Two bosons in a quartic double well, in one dimension

Two bosons (ħ = m = 1) move in the continuum on the whole line, in the potential v(x) = 0.02x⁴ − 0.12x² + 0.1x. They have the Rydberg-dressed repulsion w(r) = 2/[1 + r⁶]. E is the lowest level, and E′ the second level.

Bounds, including those on orbital energies, are rounded outwards (lower ones down, upper ones up). Gaps come from the printed numbers.

Cutting the line at ±6 with Neumann conditions can only lower E, and v ≥ 21.000 outside. With one or two particles out there, their repulsion dropped and the rest bounded as below, the energy is at least −0.042 + 21.000 = 20.958 or 2 × 21.000 = 42.000. So a lower bound for |x| < 6 holds on the whole line, up to 20.958.

Inside the cuts, orbitals 1 to 4 have energies of at least −0.042, 0.306, 0.801, 1.407. Dropping w gives E ≥ −2 × 0.042 = −0.084.

A preliminary trial state gives E ≤ 0.32. Bazley's inequality w ≥ P[P(w + c)⁻¹P]⁻¹P − c holds for any projection P and shift c > 0. If P keeps the orbital products with energy under the cutoff 0.32 + c, all others stay at or above 0.32, and a finite matrix gives the bound. For the orbitals (1,1) alone, ⟨w⟩ ≈ 0.984 would become 1/1.997 − 0.2 ≈ 0.301 at c = 0.2. The cutoff 0.52 keeps (1,1) and (1,2), where 1/(w + 0.2) ≈ [[1.997, −0.707], [−0.707, 2.401]]. From unrounded entries and orbital energies, H becomes [[0.277, 0.165], [0.165, 0.530]], which gives 0.195. The best trial state's main configurations in the first eight orbitals have these uncertified weights.
orbitals | energy | in that matrix's lowest state | in the best trial state
(1,1) | −2 × 0.042 = −0.084 | 0.8048 | 0.4976
(1,2) | −0.042 + 0.306 = 0.264 | 0.1952 | 0.2464
(2,2) | 2 × 0.306 = 0.612 | left out | 0.1557
(1,3) | −0.042 + 0.801 = 0.759 | left out | 0.0866
(3,3) | 2 × 0.801 = 1.602 | left out | 0.0050
(2,3) | 0.306 + 0.801 = 1.107 | left out | 0.0038
(2,4) | 0.306 + 1.407 = 1.713 | left out | 0.0022
all others | – | under 0.0005 | 0.0027

Rayleigh–Ritz with walls at ±6 gives upper bounds, and gaps are relative to w's effect, 0.400.
c | cutoff | Neumann states | lower | upper | gap | time
0.2 | 0.52 | 2 | 0.19 | 0.71 | 130% | 20 ms
1 | 1.32 | 5 | 0.305 | 0.332 | 6.8% | 20 ms
3 | 3.32 | 15 | 0.3145 | 0.3164 | 0.48% | 20 ms
7 | 7.32 | 39 | 0.31535 | 0.31613 | 0.20% | 30 ms
15 | 15.32 | 108 | 0.31565 | 0.31582 | 0.043% | 40 ms
30 | 30.32 | 276 | 0.3156929 | 0.3157022 | 0.0023% | 80 ms
So 0.3156929 ≤ E ≤ 0.3157022. The trial state has ⟨w⟩ ≈ 0.109 and largest natural occupations 1.468, 0.502, 0.029, 0.001.

The same method encloses the other states.
state | bound without w (inside the cuts) | main orbitals and weight | lower | upper | minus E
second level | 0.264 | (1,2), 41% | 0.829997 | 0.830015 | [0.5142948, 0.5143221]
third level | 0.612 | (2,2), 51% | 1.161037 | 1.161055 | [0.8453348, 0.8453621]

Other repulsions give:
w | E | E′ − E
0.2/[1 + r⁶] | [0.00864, 0.00865] | [0.33718, 0.33720]
0.5/[1 + r⁶] | [0.11550, 0.11551] | [0.34036, 0.34038]
1/[1 + r⁶] | [0.22433, 0.22434] | [0.39426, 0.39429]
3/[1 + r⁶] | [0.35520, 0.35523] | [0.57382, 0.57388]